Consistent marginals for the spin-1 Ising J₁–J₂ chain with single-ion anisotropy and a field along z

Each site n ∈ ℤ has a spin Sₙ of length 1 (ħ = 1), and

H = Σₙ [SˣₙSˣₙ₊₁ + 0.5 SˣₙSˣₙ₊₂ + 0.25 (Sᶻₙ)² − 2 Sᶻₙ].

Bound the ground-state energy per site, e, by requiring a cluster's density matrix to look translation invariant.

Gaps and percentages come from the printed, rounded numbers, unless stated otherwise.

On S₁…S₄, sharing each term equally among its copies gives

K = (1/3) (Sˣ₁Sˣ₂ + Sˣ₂Sˣ₃ + Sˣ₃Sˣ₄) + (1/4) (Sˣ₁Sˣ₃ + Sˣ₂Sˣ₄) + (1/16) [(Sᶻ₁)² + (Sᶻ₂)² + (Sᶻ₃)² + (Sᶻ₄)²] − (1/2) (Sᶻ₁ + Sᶻ₂ + Sᶻ₃ + Sᶻ₄),

whose translates add up to H. The sectors of K begin at −1.85753 for even parity of the number of steps down from all spins up and −1.637 for odd. So e ≥ −1.8576 (bounds are verified and rounded outwards). Averaged over translations, the true state has the same reduced density matrix (marginal) on S₁S₂S₃ and S₂S₃S₄, and minimizing ⟨K⟩ under that condition raises the bound to −1.8302. To see what matters, each row below requires one more operator to have the same mean on all its copies in the cluster. Each was picked for its gain and simplicity, from up to 13 tried at that step.

operator | copies' means in the previous optimal density matrix | e ≥ | part of the full gain so far | lost if only this row is dropped (from unrounded values)
SᶻₙSᶻₙ₊₁ | 0.916, 0.892, 0.916 | −1.8529 | 17% | under 0.1%
SˣₙSˣₙ₊₁ | −0.17, −0.06, −0.17 | −1.8498 | 28% | 73%
SʸₙSʸₙ₊₁ | 0.119, 0.166, 0.119 | −1.8318 | 94% | 41%
Sᶻₙ | 0.956, 0.953, 0.953, 0.956 | −1.8310 | 97% | 3%
(Sˣₙ)² | 0.530, 0.560, 0.560, 0.530 | −1.8304 | 99% | 2%

The multipliers of these conditions add terms that cancel between translates. Rounded, they give the certificate

K′ = 0.11 Sˣ₁Sˣ₂ + 0.78 Sˣ₂Sˣ₃ + 0.11 Sˣ₃Sˣ₄ + 0.25 Sˣ₁Sˣ₃ + 0.25 Sˣ₂Sˣ₄ + 0.06 (Sᶻ₁)² + 0.065 (Sᶻ₂)² + 0.065 (Sᶻ₃)² + 0.06 (Sᶻ₄)² − 0.14 Sᶻ₁ − 0.86 Sᶻ₂ − 0.86 Sᶻ₃ − 0.14 Sᶻ₄ − 0.03 Sᶻ₁Sᶻ₂ + 0.06 Sᶻ₂Sᶻ₃ − 0.03 Sᶻ₃Sᶻ₄ − 0.2 Sʸ₁Sʸ₂ + 0.4 Sʸ₂Sʸ₃ − 0.2 Sʸ₃Sʸ₄ − 0.02 (Sˣ₁)² + 0.02 (Sˣ₂)² + 0.02 (Sˣ₃)² − 0.02 (Sˣ₄)².

The sectors of K′ begin at −1.83055 for even parity and −1.825 for odd. So e ≥ −1.8306. The last row's −1.8304 uses the multipliers before rounding, and the full −1.8302 uses all the conditions, in separate certificates.

Matrix-product states of bond dimension χ give e ≤ −1.818 (χ = 2), −1.8236 (χ = 4) and −1.8238 (χ = 8 to 32). The best product state found has −1.7500, so the correlation energy is about 0.0738. The table's three lower bounds impose no condition, equal means for the terms of H, and equal marginals. The gap from the third to −1.8238 is given relative to the correlation energy.

cluster | states | no condition | terms of H | marginals | gap | time
S₁S₂S₃ | 27 | −1.872 | −1.872 | −1.872 | 65% | 0.3 s
S₁…S₄ | 81 | −1.8576 | −1.846 | −1.8302 | 8.7% | 0.05 s
S₁…S₅ | 243 | −1.848 | −1.8304 | −1.8299 | 8.3% | 1 s

Hence −1.8299 ≤ e ≤ −1.8238. The lower bound comes from the marginals on S₁…S₅, by a separate certificate that is not printed. On S₁…S₅, operators outside H close 8% of the gap left at −1.8304.

uncertified mean | optimum on 4 spins | on 5 | trial state
SˣₙSˣₙ₊₁ | −0.118 | −0.111 | −0.119
SˣₙSˣₙ₊₂ | −0.079 | −0.086 | −0.045
(Sᶻₙ)² | 0.960 | 0.961 | 0.965
Sᶻₙ | 0.956 | 0.958 | 0.962
SᶻₙSᶻₙ₊₁ | 0.928 | 0.931 | 0.939
SʸₙSʸₙ₊₁ | 0.121 | 0.119 | 0.121
(Sˣₙ)² | 0.554 | 0.553 | 0.549

The optimum has entropy 0.23 bits on S₁…S₄ but 0.35 on S₁S₂S₃, a drop that no translation-invariant state can have. On S₁…S₅ the drop is 0.24 bits.

With coefficient g on O = Sᶻₙ, equal marginals within S₁…S₄ and freshly optimized trial states with χ ≤ 16 give:

g | e ≥ | e ≤ | product state | gap | ⟨O⟩ at the optimum | in the trial state
−0.5 | −0.5771 | −0.5675 | −0.5505 | 56% | 0.599 | 0.566
−1 | −0.929 | −0.909 | −0.859 | 40% | 0.800 | 0.809
−2 | −1.8302 | −1.8238 | −1.7500 | 8.7% | 0.956 | 0.962
−3 | −2.8029 | −2.7990 | −2.7500 | 8.0% | 0.983 | 0.984
−4 | −3.7904 | −3.7870 | −3.7500 | 9.2% | 0.991 | 0.991